A parabolic quantum dot with Dresselhaus coupling in a magnetic field

An electron in the continuum plane has H = ½π² + 4.5r² + (1/3)(σ_xπ_x − σ_yπ_y) − 0.25σ_z, with π = p + 1.25(−y, x) for a field B = 2.5, Pauli matrices σ and ħ = m = e = 1. Enclose E, the lowest level with J = L_z − σ_z/2 = 1/2.

Bounds, including intermediate ones, are rounded outwards (lower ones down, upper ones up). Relative gaps and percentages come from the printed numbers.

The Fock–Darwin frequencies are Ω = √(9 + 1.5625) = 3.25 and Ω ± B/2 = 4.5 and 2. With n₊ and n₋ circular quanta, L_z = n₊ − n₋ and the energy is 3.25 + 4.5n₊ + 2n₋ − 0.25σ_z. The coupling raises n₊ while turning ↓ to ↑, with the squared element (1/3·4.5)²(n₊ + 1)/3.25 = (9/13)(n₊ + 1), and raises n₋ while turning ↑ to ↓, with (16/117)(n₋ + 1). The sector is a chain with energies aᵢ and bonds bᵢ from i to i + 1:
i | n₊, n₋, spin | aᵢ | bᵢ²
0 | 0, 0, ↓ | 3.5 | 9/13
1 | 1, 0, ↑ | 7.5 | 16/117
2 | 1, 1, ↓ | 10 | 18/13
3 | 2, 1, ↑ | 14 | 32/117
4 | 2, 2, ↓ | 16.5 | 27/13
5 | 3, 2, ↑ | 20.5 | 16/39

Read as a gauge field, the coupling costs 1/9, and the diamagnetic inequality gives H ≥ 3 − 1/9 − 0.25 = 95/36. Completing a square on each mode instead leaves 3.25 + 0.25 − 2/13 for ↓ and 3.25 − 0.25 − 8/117 for ↑, so H ≥ 343/117.

Cutting the chain gives upper bounds. For lower bounds, Cauchy–Schwarz trades each bond b of the tail for shifts −w and −b²/w of its two sites. If the tail then stays above ε, there are at most as many levels below ε as negative pivots dᵢ = aᵢ − ε − bᵢ²/dᵢ₊₁.

Keep 3 sites, with w alternating between 0.14 and 0.022 from b₂ on. Site 3 becomes 14 − 0.022 − (18/13)/0.14 ≥ 4.087890, and site 4 becomes 16.5 − 0.14 − (32/117)/0.022 ≥ 3.927987. Every two sites these rise by 1.6 and 0.28. At ε = 3.333019:
  d₂ = 6.666981 − 0.14 ≈ 6.52698
  d₁ = 4.166981 − (16/117)/6.52698 ≈ 4.14602918
  d₀ = 0.166981 − (9/13)/4.14602918 ≈ 0.000000098
With no negative pivots, E ≥ 3.333019. The plain cut at ε = 3.333037 has
  d₂ = 6.666963
  d₁ = 4.166963 − (16/117)/6.66696 ≈ 4.1464511
  d₀ = 0.166963 − (9/13)/4.1464511 ≈ −0.00000091
With one negative pivot, E ≤ 3.333037.

Keep 4 sites, with w alternating between 0.022 and 0.13 from b₃ on. Site 4 becomes 16.5 − 0.13 − (32/117)/0.022 ≥ 3.937987567, and site 5 becomes 20.5 − 0.022 − (27/13)/0.13 ≥ 4.501668639. Every two sites these rise by 0.28 and 1.2. At ε = 3.333020325:
  d₃ = 10.666979675 − 0.022 ≈ 10.6449797
  d₂ = 6.666979675 − (18/13)/10.6449797 ≈ 6.53690753
  d₁ = 4.166979675 − (16/117)/6.53690753 ≈ 4.1460596702
  d₀ = 0.166979675 − (9/13)/4.1460596702 ≈ 0.00000000095
With no negative pivots, E ≥ 3.333020325. The plain cut at ε = 3.333020360 has
  d₃ = 10.66697964
  d₂ = 6.66697964 − (18/13)/10.66697964 ≈ 6.537175756
  d₁ = 4.16697964 − (16/117)/6.537175756 ≈ 4.14606049359
  d₀ = 0.16697964 − (9/13)/4.14606049359 ≈ −0.00000000089
With one negative pivot, E ≤ 3.333020360.

In exact arithmetic, with gaps relative to the oscillator energy 3.25:
sites | first w | lower | upper | relative gap | seconds
1 | 0.17 | 3.32 | 3.51 | 0.058 | 0.03
2 | 0.022 | 3.33297 | 3.33383 | 2.6e-4 | 0.04
3 | 0.14 | 3.333019 | 3.333037 | 5.5e-6 | 0.04
4 | 0.022 | 3.333020325 | 3.333020360 | 1.1e-8 | 0.03

The eigenstate's weights on sites 0 to 3 are about 0.96116, 0.03871, 1.2e-4 and 1.5e-6 (uncertified). They give ⟨σ_z⟩ ≈ −0.923. Second-order perturbation theory from site 0 gives 3.5 − (9/13)/4 ≈ 3.32692, which is below the best lower bound by 0.19% of 3.25.

The lowest level at six values of J:
J | without the coupling | lower | upper
3/2 | 8 | 7.67809 | 7.67810
1/2 | 3.5 | 3.33302 | 3.33303
−1/2 | 3 | 2.94417 | 2.94418
−3/2 | 5 | 4.89076 | 4.89077
−5/2 | 7 | 6.83946 | 6.83947
−7/2 | 9 | 8.79006 | 8.79007
Of these, J = −1/2 is the lowest. Any other J has n₊ ≥ 2 or n₋ ≥ 4, so its quanta carry at least 8. Completing squares with a share 0.15 of that energy absorbs the coupling, and leaves at least 3.25 + 0.85·8 + min(0.25 − (2/13)/0.15, −0.25 − (8/117)/0.15) ≥ 9.274, so J = −1/2 is the ground state.